An angle-dependent inverse-square term in three dimensions

(a) In polar coordinates in three dimensions, let K = −∇² − 1/r + V(θ)/r² with V = 1 − (1/2) cos²θ − 9 cos⁴θ (ħ²/2m = 1). Decide whether K is bounded below on states with L_z = 1, and if so enclose its lowest energy E₀ there.
(b) As in (a), with V = 2 − 4 cos²θ − 9 cos⁴θ.

Bounds are rounded outwards (lower ones down, upper ones up). Gaps and percentages come from the rounded numbers as printed.

(a) Let Λ be the lowest level with L_z = 1 of the angular operator H = L² + V. The radial problem has Λ/r², so by Hardy's inequality K is bounded below in this sector if Λ > −1/4, and not if Λ < −1/4. Writing ψ = f(θ) sin θ e^(iϕ) turns H into −Δ + V on f, where Δf = f″ + 3f′ cot θ, with weight sin³θ, and V gains the constant 2. With c = cos θ ∈ [−1, 1] and the constant 2 included, V = −9c⁴ − c²/2 + 3.

For real W(θ), integrating ‖f′ + Wf‖² by parts gives H = A†A + U, with A = d/dθ + W and U = V + div W − W², where div W = W′ + 3W cot θ. As A†A ≥ 0, Λ ≥ inf U, and a number lies under U if the difference can be written with no negative term. With W = (bc³ + ac) sin θ, U = b²c⁸ + (2ab − b²)c⁶ + (a² − 2ab + 7b − 9)c⁴ + (−a² + 5a − 3b − 1/2)c² + 3 − a, and inf U is largest near a = 1.19 and b = 1.07. For W = (c³ + 6c/5) sin θ,
  div W = 7c⁴ + 3c² − 6/5 and W² = −c⁸ − 7c⁶/5 + 24c⁴/25 + 36c²/25
  U = c⁸ + 7c⁶/5 − 74c⁴/25 + 53c²/50 + 9/5
  U − 9/5 = c⁸ + 7c⁶/5 − 74c⁴/25 + 53c²/50 = c²(c² − 3/5)²(c² + 1/10) + (5/2)c²(c² − 16/25)² ≥ 0
so Λ ≥ 9/5 = 1.8.

Take f = 1 + c²/3 + c⁴, so that f′ = (−4c³ − 2c/3) sin θ. Averaging over the normalized measure, ⟨cⁿ⁺²⟩/⟨cⁿ⟩ = (n + 1)/(n + 5) and odd moments vanish, so ⟨c²⟩ = 1/5, ⟨c⁴⟩ = 3/35, ⟨c⁶⟩ = 1/21, ⟨c⁸⟩ = 1/33, ⟨c¹⁰⟩ = 3/143 and ⟨c¹²⟩ = 1/65. Then
  norm = ⟨c⁸ + 2c⁶/3 + 19c⁴/9 + 2c²/3 + 1⟩ = 1/33 + 2/63 + 19/105 + 2/15 + 1 = 4769/3465
  kinetic = ⟨−16c⁸ + 32c⁶/3 + 44c⁴/9 + 4c²/9⟩ = −16/33 + 32/63 + 44/105 + 4/45 = 368/693
  potential = ⟨−9c¹² − 13c¹⁰/2 − 49c⁸/3 − 91c⁶/18 − 3c⁴ + 3c²/2 + 3⟩ = −9/65 − 3/22 − 49/99 − 13/54 − 9/35 + 3/10 + 3 = 549281/270270
and Λ ≤ (368/693 + 549281/270270)/(4769/3465) < 1.86246.

So K is bounded below in this sector. Its Friedrichs extension has E₀ = −1/(1 + 2√(Λ + 1/4))², which increases with Λ: E₀ ≥ −1/(1 + 2√(41/20))² = −1/(1 + √205/5)² > −0.06700 and E₀ ≤ −1/(1 + 2√(1571593/743964))² < −0.06551.

So −0.06700 ≤ E₀ ≤ −0.06551, a gap of 2.3% of the binding energy. Numerically (uncertified) E₀ ≈ −0.065598. On the same scale the lower bound misses it by 2.1%, and the upper by 0.13%.

(b) With c = cos θ ∈ [−1, 1] and the constant 2 included, V = −9c⁴ − 4c² + 4.

With W = (bc³ + ac) sin θ, U = b²c⁸ + (2ab − b²)c⁶ + (a² − 2ab + 7b − 9)c⁴ + (−a² + 5a − 3b − 4)c² + 4 − a, and inf U is largest near a = 2.30 and b = 0.468. For W = (23c³/50 + 23c/10) sin θ,
  div W = 161c⁴/50 + 253c²/25 − 23/10 and W² = −529c⁸/2500 − 4761c⁶/2500 − 1587c⁴/500 + 529c²/100
  U = 529c⁸/2500 + 4761c⁶/2500 − 1303c⁴/500 + 83c²/100 + 17/10
  U − 212/125 = (c² − 5/8)²(529c⁴/2500 + 21689c²/10000 + 219/32000) + (1/64)(c² − 111/400)² + 79/640000 ≥ 0
so Λ ≥ 212/125 = 1.696.

Take f = 1 + c² + 3c⁴/2, so that f′ = (−6c³ − 2c) sin θ. Averaging over the normalized measure, ⟨cⁿ⁺²⟩/⟨cⁿ⟩ = (n + 1)/(n + 5) and odd moments vanish, so ⟨c²⟩ = 1/5, ⟨c⁴⟩ = 3/35, ⟨c⁶⟩ = 1/21, ⟨c⁸⟩ = 1/33, ⟨c¹⁰⟩ = 3/143 and ⟨c¹²⟩ = 1/65. Then
  norm = ⟨9c⁸/4 + 3c⁶ + 4c⁴ + 2c² + 1⟩ = 3/44 + 1/7 + 12/35 + 2/5 + 1 = 3009/1540
  kinetic = ⟨−36c⁸ + 12c⁶ + 20c⁴ + 4c²⟩ = −12/11 + 4/7 + 12/7 + 4/5 = 768/385
  potential = ⟨−81c¹²/4 − 36c¹⁰ − 39c⁸ − 22c⁶ − c⁴ + 4c² + 4⟩ = −81/260 − 108/143 − 13/11 − 22/21 − 3/35 + 4/5 + 4 = 12167/8580
and Λ ≤ (768/385 + 12167/8580)/(3009/1540) < 1.74671.

So K is bounded below in this sector. Its Friedrichs extension has E₀ = −1/(1 + 2√(Λ + 1/4))², which increases with Λ: E₀ ≥ −1/(1 + 2√(973/500))² > −0.06962 and E₀ ≤ −1/(1 + 2√(937259/469404))² < −0.06831.

So −0.06962 ≤ E₀ ≤ −0.06831, a gap of 1.9% of the binding energy. Numerically (uncertified) E₀ ≈ −0.068397. On the same scale the lower bound misses it by 1.8%, and the upper by 0.13%.